The occupation of 3b₁ in PF₂⁺ from density matrices under an energy cap

PF₂⁺ lies in the yz plane, with z pointing from P along the bisector of its two equal bonds. It has P–F = 1.54 Å and ∠FPF = 102°. Ĥ is the Coulomb Hamiltonian of 10 electrons (22 more are frozen) in 8 orbitals: 7a₁² 2b₁² 1a₂² 5b₂² 8a₁² of Hartree–Fock (RHF) in cc-pVDZ, and the 3 virtual combinations closest to the STO-3G space. Its rounded integrals define a finite-basis problem, not the continuum one. Energies are in mEh, with totals counted from E(RHF) = −539.307 Eh. The Fock levels are 7a₁ −1047 (87% on F), 2b₁ −1026 (86% on F), 1a₂ −978 (100% on F), 5b₂ −968 (100% on F), 8a₁ −826 (69% on P), 3b₁ −253 (86% on P), 6b₂ 22 (77% on P) and 9a₁ 69 (69% on P). Percentages are uncertified weights of orbitals on sets of like atoms and, below, of vectors in excitations i → a of the RHF determinant (only the largest are listed).

ψ is the lowest of 318 ¹A₁ states (in C₂v), and A is the occupation of 3b₁, the number of electrons in that orbital. Operators are projected on these states. Enclose ⟨A⟩ in ψ by semidefinite programs over the 319 elements of the one- and two-electron density matrices, given the electron number N, the spin S and an upper bound U on the energy. Bounds are rounded outwards. Widths are taken from the printed bounds; other table entries, intermediate steps and diagnostics use unrounded values.

The one-electron matrix of A has the rounded eigenvalues 0 (×7), 1. Filling the unrounded ones from either end with 5 pairs gives A₋ = 0 ≤ A ≤ A₊ = 2. Every state has ⟨O†O⟩ ≥ 0 for O ~ aa (D), a†a† (Q) and a†a (G), and ⟨O†O + OO†⟩ ≥ 0 for aaa (T1) and a†aa (T2). For O ~ a†a that keep its spin and spatial symmetry, the eigenstate ψ also obeys 5 Brillouin equations ⟨[Ĥ, O]⟩ = 0 (B) and, being the lowest, stability, ⟨[O†, [Ĥ, O]]⟩ ≥ 0 (St). So ⟨A⟩ lies between the extremes of A over all density matrices that pass these tests and have ⟨Ĥ⟩ ≤ U; no gap is needed. With U = −36.61, from full CI, verified dual solutions give these intervals, whose widths are in units of 0.0432, the distance from RHF's 0 to the uncertified true 0.0432:
conditions | largest block | seconds | energy ≥ | ⟨A⟩ | width
D and occupations ≤ 2 | 13 | 0.28 | −8370 | [A₋, A₊] | 46
DQ | 13 | 0.53 | −186 | [A₋, 1.28] | 30
DQG | 18 | 1.1 | −41.2 | [0.013, 0.109] | 2.2
DQG + B | 18 | 1.2 | −41.2 | [0.014, 0.107] | 2.2
DQG + T1 + T2 | 132 | 27 | −36.81 | [0.035, 0.054] | 0.44
DQG + T1 + T2 + B | 132 | 29 | −36.81 | [0.035, 0.053] | 0.42

B removes 3.1% of the DQG width. It cannot raise the energy bound, since the relaxed set is closed under orbital rotations. T1 and T2 take the distance from that bound to U from 4.59 to 0.2, for which a square-root law predicts a width of 0.096×√(0.2/4.59) ≈ 0.020; it is 0.019. Keeping occupations between 0 and 2, DQG + B gives [0.01, 0.13] without D, [0.00, 0.30] without Q and [A₋, 1.25] without G.

On states of this N and S, with the squares O†O sorted by O's spin, the DQG certificates read, with rounded multipliers, A − 0.013 ⪰ 0.00258(U − Ĥ) + squares, whose mean in ψ includes 39% from singlet G, 26% from singlet Q and 17% from triplet G; and 0.109 − A ⪰ 0.00797(U − Ĥ) + squares, whose mean in ψ includes 40% from singlet G, 33% from singlet Q and 14% from triplet G. DQG's extreme one-electron density matrices (uncertified) differ most in:
element | of A | at the minimum | in ψ | at the maximum
3b₁ | 1 | 0.014 | 0.043 | 0.108
2b₁–3b₁ | 0 | 0.037 | 0.080 | 0.127
8a₁ | 0 | 1.979 | 1.960 | 1.913
8a₁–9a₁ | 0 | 0.043 | 0.056 | 0.072
The minimum has |⟨[Ĥ, O]⟩| = 29 for the rotation of 2b₁ into 3b₁, and a violated doublet T2 condition, led by a†(9a₁) a(6b₂) a(8a₁). The maximum has |⟨[Ĥ, O]⟩| = 32 for the rotation of 2b₁ into 3b₁, and a violated doublet T2 condition, led by a†(9a₁) a(6b₂) a(8a₁).

Looser caps give these intervals, beside the extremes over genuine states under the same cap:
cap U | all ¹A₁ states (uncertified) | DQG | DQG + B | DQG + B + St
none | – | [A₋, A₊] | [A₋, A₊] | [A₋, A₊]
0 (RHF) | [0.00, 0.27] | [A₋, 0.31] | [A₋, 0.31] | [A₋, 0.31]
−34.6 (CISD) | [0.020, 0.078] | [0.00, 0.13] | [0.01, 0.13] | [0.01, 0.13]
−36.61 (full CI) | [0.0421, 0.0443] | [0.013, 0.109] | [0.014, 0.107] | [0.014, 0.107]